Classical spins with off-diagonal and compass terms on the checkerboard lattice, with J₁, Γ₁, J₂, K₂ and J₂′

The infinite checkerboard lattice consists of the integer points (x, y) with x + y odd, with metric R² = x² + y². Only symmetries that also keep the grid of points with x and y both even count. Each site has a classical unit vector S in three dimensions, and each pair of class 1 has the energy J₁ S·S′ − Γ₁ n_αn_β(S_αS′_β + S_βS′_α), each pair of class 2 has the energy J₂ S·S′ + K₂(n·S)(n·S′) and each pair of class 2′ has the energy J₂′ S·S′. For the separation (x, y) from S to S′, n is the shortest integer vector along (x, y, 0), and α, β are the axes on which n is not zero.

class | R² | example | pairs per site
1 | 2 | (1,0) to (0,1) | 2
2 | 4 | (−1,0) to (1,0) | 1
2′ | 4 | (0,1) to (2,1) | 1

Bound the ground-state energy per site, E₀, for (J₁, Γ₁, J₂, K₂, J₂′) = (3, 1, 1, −1, 1), (2, −3, 1, 1, 1), (−4, −1, 3, 1, 2) and (−2, 1, 3, −3, −2).

Decimal bounds are rounded outwards (lower ones down, upper ones up). Gaps come from the printed bounds.

The Luttinger–Tisza method relaxes |S| = 1 on every site to ⟨|S|²⟩ = 1 on average. The energy is then a quadratic form in Fourier modes, so E₀ ≥ min λ(k), where λ is the lowest eigenvalue of Λ = ½ Σ M e^(ik·r), summed over the separations r from one sublattice to another, with M the matrix of a bond S·MS′. Here k·r = ux + vy, and the sublattices are those of (0,1) and (1,0). The nonzero upper entries are
Λ(1x,1x) = Λ(1z,1z) = J₂ cos 2v + J₂′ cos 2u
Λ(1x,2x) = Λ(1y,2y) = Λ(1z,2z) = 2J₁ cos u cos v
Λ(1x,2y) = Λ(1y,2x) = 2Γ₁ sin u sin v
Λ(1y,1y) = J₂ cos 2v + K₂ cos 2v + J₂′ cos 2u
Λ(2x,2x) = J₂ cos 2u + K₂ cos 2u + J₂′ cos 2v
Λ(2y,2y) = Λ(2z,2z) = J₂ cos 2u + J₂′ cos 2v

Symmetric points of the zone, with some exact eigenvalues, are:
k₁ = (0°, 0°): J₂ + J₂′ − 2J₁, 2J₁ + J₂ + J₂′, and four more
k₂ = (90°, 0°): J₂′ − J₂ − K₂, J₂ − J₂′ (×2), J₂′ − J₂ (×2), J₂ + K₂ − J₂′
k₃ = (90°, 90°): −2Γ₁ − J₂ − K₂ − J₂′, −2Γ₁ − J₂ − J₂′, −J₂ − J₂′ (×2), 2Γ₁ − J₂ − K₂ − J₂′, 2Γ₁ − J₂ − J₂′

For (3, 1, 1, −1, 1), the largest singular value of M is 4 in class 1, 1 in class 2 and 1 in class 2′, so term by term E₀ ≥ −2·4 − 1 − 1 = −10.
In floating point, λ = −4.5208, −1, −4 at the symmetric points. The least found is −4.5208, at k₁. A grid of N steps along each reciprocal period misses at most B(2π/N)²/8, where B sums bounds on Λ's second derivatives in those phases. With B = 6, the grids N = 8, 64, 8192 (refined only where needed, in interval arithmetic) each have the least λ = −4.520797, and so prove E₀ ≥ −4.99, −4.5281, −4.5208.
Coplanar spins with periods (2,0), (0,2), pointing along [736,677,0] at (1,0); [−677,−736,0] at (0,1), have energies per site, coupling by coupling, of (−5.97911, 0, 1, −0.54168, 1) and E ≤ −4.5207. So −4.5208 ≤ E₀ ≤ −4.5207. Relative to the size of the upper bound, the gaps were 121% (terms) and 0.0022% (Luttinger–Tisza, all from the grid and rounding).

For (2, −3, 1, 1, 1), the largest singular value of M is 5 in class 1, 2 in class 2 and 1 in class 2′, so term by term E₀ ≥ −2·5 − 2 − 1 = −13.
Here λ = −2, −1, −9 at the symmetric points. The least found is −9, at k₃. With B = 9, the grids N = 8, 64, 8192 each have the least λ = −9, and so prove E₀ ≥ −9.70, −9.011, −9.0001.
Coplanar spins with periods (2,2), (2,−2), pointing along [−1,0,0] at (1,0); [0,−1,0] at (0,1); [1,0,0] at (3,0); [0,1,0] at (2,1), have energies (0, −6, −1, −1, −1) and E = −9. So −9.0001 ≤ E₀ ≤ −9. The gaps were 44% (terms) and 0.0011% (Luttinger–Tisza, all from the grid and rounding).

For (−4, −1, 3, 1, 2), the largest singular value of M is 5 in class 1, 4 in class 2 and 2 in class 2′, so term by term E₀ ≥ −2·5 − 4 − 2 = −16.
Here λ = −3, −2, −8 at the symmetric points. The least found is −8, at k₃. With B = 13, the grids N = 8, 64, 8192 each have the least λ = −8, and so prove E₀ ≥ −9.1, −8.016, −8.0001.
Coplanar spins with periods (2,2), (2,−2), pointing along [−1,0,0] at (1,0); [0,−1,0] at (0,1); [1,0,0] at (3,0); [0,1,0] at (2,1), have energies (0, −2, −3, −1, −2) and E = −8. So −8.0001 ≤ E₀ ≤ −8. The gaps were 100% (terms) and 0.0013% (Luttinger–Tisza, all from the grid and rounding).

For (−2, 1, 3, −3, −2), the largest singular value of M is 3 in class 1, 3 in class 2 and 2 in class 2′, so term by term E₀ ≥ −2·3 − 3 − 2 = −11.
Here λ = −4.7720, −5, −3 at the symmetric points. The least found is −5, at k₂. With B = 9, the grids N = 8, 64, 8192 each have the least λ = −5, and so prove E₀ ≥ −5.70, −5.011, −5.0001.
Coplanar spins with periods (4,0), (0,4), pointing along [0,0,1] at (1,0), (1,2); [−1,0,0] at (0,1), (2,1); [0,0,−1] at (3,0), (3,2); [1,0,0] at (0,3), (2,3), have energies (0, 0, −3, 0, −2) and E = −5. So −5.0001 ≤ E₀ ≤ −5. The gaps were 120% (terms) and 0.0020% (Luttinger–Tisza, all from the grid and rounding).